Handy–Bessis bounds for the asymmetric double well x⁶ + 2x³ + 0.5x² − x

A particle on the whole line has H = p² + V, with V = x⁶ + 2x³ + 0.5x² − x and ħ = 2m = 1. V has a local minimum of −0.202 at x ≈ 0.329; a local minimum of 0.357 at x ≈ −0.818; a local maximum of 0.396 at x ≈ −0.563. Bound the lowest level, E₀.

Bounds, including derived ones, are rounded outwards (lower ones down, upper ones up). Widths come from the printed numbers.

The lowest state has no node, so μₜ = ∫xᵗψ dx are the moments of a positive measure. For a test function h, (H − E)h = R with
  R = −h″ + (x⁶ + 2x³ + 0.5x² − x − E)h.
At E = E₀, ∫Rψ dx = 0. Taking h = xᵗ gives
  μₜ₊₆ + 2μₜ₊₃ + 0.5μₜ₊₂ − μₜ₊₁ − Eμₜ − t(t − 1)μₜ₋₂ = 0
With μ₀ = 1, in terms of E, μ₁, μ₂, μ₃, μ₄ and μ₅,
  μ₆ = E + μ₁ − 0.5μ₂ − 2μ₃
  μ₇ = Eμ₁ + μ₂ − 0.5μ₃ − 2μ₄
  μ₈ = 2 + Eμ₂ + μ₃ − 0.5μ₄ − 2μ₅
  μ₉ = −2E + 4μ₁ + μ₂ + 4μ₃ + Eμ₃ + μ₄ − 0.5μ₅

Their Hankel matrix must be positive. For instance,
  μ₄μ₆ − μ₅² = Eμ₄ + μ₁μ₄ − 0.5μ₂μ₄ − 2μ₃μ₄ − μ₅² ≥ 0
Where that fails, some h has R > 0, which the integral above forbids at E₀. At E = 0.7,
  h = x⁴ − 8x² + 16.9
  h″ = 12x² − 16
  R = x¹⁰ − 8x⁸ + 2x⁷ + 17.4x⁶ − 17x⁵ − 4.7x⁴ + 41.8x³ + 2.05x² − 16.9x + 4.17
R is positive, with minimum 0.15 at x ≈ 0.371. As h > 0 too, the local energy E + R/h exceeds E, and E₀ > 0.7 (Barta).
At E = 1.8,
  h = x⁶ − 10x⁴ − x³ + 40x² + 5x − 50
  h″ = 30x⁴ − 120x² − 6x + 80
  R = x¹² − 10x¹⁰ + x⁹ + 40.5x⁸ − 16x⁷ − 58.8x⁶ + 89.5x⁵ + 19x⁴ − 135.7x³ + 18x² + 47x + 10
R is positive, with minimum 1.1 at x ≈ −0.308. Here h changes sign at x ≈ −1.61 and 1.35. Kept only where h < 0, so that hR < 0, the test function is a trial state of energy below E, so E₀ < 1.8.
The table has the best bounds found as more moments are used, each with an exactly checked h. Diagonalization guides the search for E. The interval's width is relative to the first excitation energy, E₁ − E₀ ≈ 3.22.

moments up to | matrix size | E₀ | width | seconds
x⁶ | 4 | ≥ −0.3 | — | 0.01
x⁸ | 5 | ≥ −0.3 | — | 0.01
x¹⁰ | 6 | ≥ 0.85 | — | 0.02
x¹² | 7 | [0.95, 1.66] | 0.22 | 0.02
x¹⁴ | 8 | [1.03, 1.39] | 0.11 | 0.03
x¹⁶ | 9 | [1.19, 1.295] | 0.033 | 0.03
x²⁰ | 11 | [1.237, 1.2536] | 0.0052 | 0.05
x²⁴ | 13 | [1.2482, 1.2513] | 9.6×10⁻⁴ | 0.07
x²⁸ | 15 | [1.24900, 1.24936] | 1.1×10⁻⁴ | 0.1
x³² | 17 | [1.249205, 1.249264] | 1.8×10⁻⁵ | 0.1
x⁴⁰ | 21 | [1.2492375, 1.24923873] | 3.8×10⁻⁷ | 0.4

Any positive factor may multiply both the measure and the test function, which changes the recursion. With moments up to x¹⁴, and factors scaled to the diagonalized state's size:

factor | E₀ | width
exp(−0.3x²) | [1.19, 1.33] | 0.043
exp(−x²) | [1.19, 1.297] | 0.033
exp(−2x²) | [1.218, 1.35] | 0.041
exp(−0.2x⁴) | [1.19, 1.37] | 0.056
exp(−0.5x⁴) | ≤ 1.291 | —
exp(−x⁴) | ≤ 1.41 | —

With the factor exp(−x²),
  R = −h″ + 4xh′ + (x⁶ + 2x³ − 3.5x² − x + 2 − E)h
  μₜ₊₆ + 2μₜ₊₃ − 3.5μₜ₊₂ − μₜ₊₁ + [2(2t + 1) − E]μₜ − t(t − 1)μₜ₋₂ = 0
At E = 1.18,
  h = x⁸ + 1.5x⁷ − 5x⁶ − 2x⁵ + 2x⁴ − 12x³ + 23x² − 2.5x + 58
  h′ = 8x⁷ + 10.5x⁶ − 30x⁵ − 10x⁴ + 8x³ − 36x² + 46x − 2.5
  h″ = 56x⁶ + 63x⁵ − 150x⁴ − 40x³ + 24x² − 72x + 46
  R = x¹⁴ + 1.5x¹³ − 5x¹² + 1.5x¹⁰ − 28.25x⁹ + 67.82x⁸ + 56.73x⁷ − 151.1x⁶ − 18.64x⁵ + 110.14x⁴ − 12.09x³ − 21.64x² + 1.95x + 1.56
R is positive, with minimum 0.16 at x ≈ −0.319. Also h > 0, so E₀ > 1.18.
At E = 1.32,
  h = x⁸ − 10x⁷ + 40x⁶ + 10x⁵ + 20x⁴ + 120x³ − 207x² + 17x − 602
  h′ = 8x⁷ − 70x⁶ + 240x⁵ + 50x⁴ + 80x³ + 360x² − 414x + 17
  h″ = 56x⁶ − 420x⁵ + 1200x⁴ + 200x³ + 240x² + 720x − 414
  R = x¹⁴ − 10x¹³ + 40x¹² + 12x¹¹ − 3.5x¹⁰ + 234x⁹ − 284.32x⁸ − 304.8x⁷ + 489.2x⁶ − 227.2x⁵ − 227.9x⁴ + 265.1x³ + 53.24x² − 38.44x + 4.64
R is positive, with minimum 0.72 at x ≈ 0.178. Here h changes sign at x ≈ −1.78 and 1.57, so E₀ < 1.32.

moments up to | E₀ with this factor | width | seconds
x⁶ | ≥ −2.4 | — | 0.01
x⁸ | [0.6, 2.6] | 0.62 | 0.02
x¹⁰ | [1.04, 1.48] | 0.14 | 0.02
x¹² | [1.05, 1.35] | 0.093 | 0.02
x¹⁴ | [1.19, 1.297] | 0.033 | 0.03
x¹⁶ | [1.236, 1.277] | 0.013 | 0.03
x²⁰ | [1.2457, 1.2507] | 0.0016 | 0.05
x²⁴ | [1.24907, 1.24968] | 1.9×10⁻⁴ | 0.07
x²⁸ | [1.24918, 1.249262] | 2.5×10⁻⁵ | 0.1
x³² | [1.2492333, 1.249244] | 3.3×10⁻⁶ | 0.1
x⁴⁰ | [1.24923827, 1.24923844] | 5.3×10⁻⁸ | 0.3

E₀ is concave in the coefficient of x in V, with slope ⟨x⟩. The same method gives E₀ ≥ 1.2634065 at −1.2 and E₀ ≥ 1.2275573 at −0.8. The chords to E₀ ≤ 1.24923844 at −1 put ⟨x⟩ in [−0.109, −0.070], and diagonalization gives −0.090.

Perturbation theory about the oscillator 4x², whose lowest state is exp(−x²), multiplies that state by 1 + h₁ + h₂ + …, with
  h₁ = (123x² − 64x³ − 30x⁴ − 16x⁶)/384
  h₂ = (60480x + 743085x² + 40320x³ + 671895x⁴ − 196224x⁵ + 12740x⁶ + 226560x⁷ − 10500x⁸ + 71680x⁹ + 49728x¹⁰ + 8960x¹²)/10321920
Its partial sums, of the terms as rounded, compare with the best bounds on E₀ as follows.

order | energy term | sum | (sum − nearer bound)/(E₁ − E₀)
0 and 1 | 87/64 ≈ 1.3594 | 1.3594 | 0.034
2 | −2359/16384 ≈ −0.1440 | 1.2154 | −0.011
3 | ≈ 0.2631 | 1.4785 | 0.071
4 | ≈ −1.7287 | −0.2502 | −0.47
5 | ≈ 16.3326 | 16.0824 | 4.6
6 | ≈ −220.3776 | −204.2952 | −64

Let E* be the lowest level for V = x⁶ + 2x³ + 0.5x² − 0.5x. With test functions exp(−x²) h,
  R = −h″ + 4xh′ + (x⁶ + 2x³ − 3.5x² − 0.5x + 2 − E)h
  μₜ₊₆ + 2μₜ₊₃ − 3.5μₜ₊₂ − 0.5μₜ₊₁ + [2(2t + 1) − E]μₜ − t(t − 1)μₜ₋₂ = 0
  μ₆ = −2 + E + 0.5μ₁ + 3.5μ₂ − 2μ₃
  μ₇ = −6μ₁ + Eμ₁ + 0.5μ₂ + 3.5μ₃ − 2μ₄
  μ₈ = 2 − 10μ₂ + Eμ₂ + 0.5μ₃ + 3.5μ₄ − 2μ₅
At E = 0.4,
  h = x² + 1.3
  h′ = 2x
  h″ = 2
  R = x⁸ + 1.3x⁶ + 2x⁵ − 3.5x⁴ + 2.1x³ + 5.05x² − 0.65x + 0.08
R is positive, with minimum 0.060 at x ≈ 0.0623. Also h > 0, so E* > 0.4.
At E = 1.34,
  h = x⁶ − x⁵ + 4.4x³ − 5.3x² + 3x − 15
  h′ = 6x⁵ − 5x⁴ + 13.2x² − 10.6x + 3
  h″ = 30x⁴ − 20x³ + 26.4x − 10.6
  R = x¹² − x¹¹ + 6.4x⁹ − 10.8x⁸ + 6x⁷ + 18.96x⁶ − 46.66x⁵ − 7.65x⁴ + 37.854x³ + 5.102x² − 4.92x + 0.7
R is positive, with minimum 0.18 at x ≈ 0.175. Here h changes sign at x ≈ −1.89 and 1.59, so E* < 1.34.
Moments up to x⁴⁰ put E* in [1.18081135, 1.18081158], and E* − E₀ in [−0.06842709, −0.06842669].